Quantum Max Cut on a triangle-free graph with 11 vertices and 14 edges

On 11 qubits, hᵢⱼ = (1 − SWAPᵢⱼ)/2 projects on a singlet. Bound the top eigenvalue λ of Σ hᵢⱼ over the 14 edges 1–2, 1–9, 2–3, 2–7, 3–4, 4–5, 4–10, 5–6, 6–7, 6–11, 7–8, 8–9, 9–10, 10–11.

Bounds are rounded outwards (lower ones down, upper ones up). Percentages come from the printed bounds, and the share of λ that the matching achieves is rounded down.

Any state's score bounds λ from below. A maximum cut, {1,3,5,7,8,10,11} | {2,4,6,9}, misses 7–8, 10–11, and scores 12/2 as a product state. Singlets on the matching 2–3, 4–5, 6–7, 8–9, 10–11 leave 1/4 on the other edges, and score 5 + 9/4 = 7.25.

From above, a star of d edges has Σh ≤ (d+1)/2, so the positive parts of 2⟨h⟩ − 1 form a fractional matching. Its dual, yᵢ + yⱼ ≥ 1 with y = 1/2 on every vertex, gives λ ≤ (14 + 5.5)/2 = 9.75.

Squares of Hermitian operators are nonnegative, and expand by h² = h and {hᵢⱼ, hᵢₖ} = (hᵢⱼ + hᵢₖ − hⱼₖ)/2. Images are under (1 5)(2 4)(6 9)(7 10)(8 11).
  (7 − 4(h₁,₂ + h₂,₃) − 2h₂,₇)² = 49 − 28(h₁,₂ + h₂,₃) − 16h₂,₇ − 8h₁,₃ − 4(h₁,₇ + h₃,₇), weight 8, 2 images
  (3 − (h₂,₇ + h₆,₇) − 2h₇,₈)² = 9 − 3.5(h₂,₇ + h₆,₇) − 6h₇,₈ − 0.5h₂,₆ − (h₂,₈ + h₆,₈), weight 27, 2 images
  (6 − 4h₁,₉ − 3h₈,₉ − 2h₉,₁₀)² = 36 − 22h₁,₉ − 18h₈,₉ − 13h₉,₁₀ − 6h₁,₈ − 4h₁,₁₀ − 3h₈,₁₀, weight 10, 2 images
  (4 − 2h₆,₁₁ − 3h₁₀,₁₁)² = 16 − 9h₆,₁₁ − 12h₁₀,₁₁ − 3h₆,₁₀, weight 5, 2 images
The weighted sum is ≥ 0, with constant 2×8×49 + 2×27×9 + 2×10×36 + 2×5×16 = 2150. Dropping non-edges, each coefficient of −h should reach 224:
  1–2, 4–5: 8×28 = 224
  1–9, 5–6: 10×22 = 220, short by 4 each
  2–3, 3–4: 8×28 = 224
  2–7, 4–10: 8×16 + 27×3.5 = 222.5, short by 1.5 each
  6–7, 9–10: 27×3.5 + 10×13 = 224.5
  6–11, 8–9: 10×18 + 5×9 = 225
  7–8, 10–11: 27×6 + 5×12 = 222, short by 2 each
Since h ≤ 1, λ ≤ (2150 + 15)/224 < 9.6652.

Diagonalization certifies 8.5889 ≤ λ ≤ 8.5890. Measured from the lower end, the stars are 14% off and these squares 13%. At level k of a hierarchy, a semidefinite program finds the best sum of squares of degree-k polynomials in Paulis or swaps:
  Pauli level 1 (30 moments): λ ≤ 12.5328, 46% off
  swap level 1 (540 moments, 0.1 s): λ ≤ 8.9703, 4.4% off
  Pauli level 2 (540 moments, 0.3 s): λ ≤ 8.7452, 1.8% off
  swap level 1 plus products of two edges (1623 moments, 2 s): λ ≤ 8.6045, 0.18% off

Uncertified ⟨h⟩ at swap level 1 (in brackets, the top eigenstate), for one edge of each symmetry class: 0.66 (0.69) on 1–2, 0.66 (0.51) on 1–9, 0.70 (0.68) on 2–3, 0.50 (0.43) on 2–7, 0.63 (0.67) on 6–7, 0.61 (0.65) on 6–11, 0.73 (0.66) on 7–8. The relaxation puts 17.640 on the 55 pairs within {1…11}, where a total spin ≥ 1/2 allows (11 − 1)(11 + 3)/8 = 17.5. That constraint alone gives 8.9624, closing 2% of the gap. Summed before rounding, the relaxation puts 3.151 on 1–2, 1–9, 2–7, 7–8, 8–9, whose top eigenvalue is ≈ 3.118. That constraint with its symmetry images gives 8.9630, closing 2% of the gap.

Total spin 11/2 scores 0. For each lower total spin S, the top eigenvalue, and its bound from swap level 1 with ⟨hS²⟩ = S(S+1)⟨h⟩ imposed:
  S = 9/2, irrep [10,1], dimension 11 − 1 = 10: 2.519; bound 2.643
  S = 7/2, irrep [9,2], dimension 55 − 11 = 44: 4.883; bound 5.152
  S = 5/2, irrep [8,3], dimension 165 − 55 = 110: 6.767; bound 7.109
  S = 3/2, irrep [7,4], dimension 330 − 165 = 165: 8.035; bound 8.389
  S = 1/2, irrep [6,5], dimension 462 − 330 = 132: 8.589; bound 8.954
Only S = 1/2 has a bound reaching λ.

By the printed squares alone, the matching achieves 7.25/9.6652 ≥ 75.0% of λ. With an integral matching the star formula would read (14 + 5)/2 = 9.5, which the squares miss but diagonalization confirms.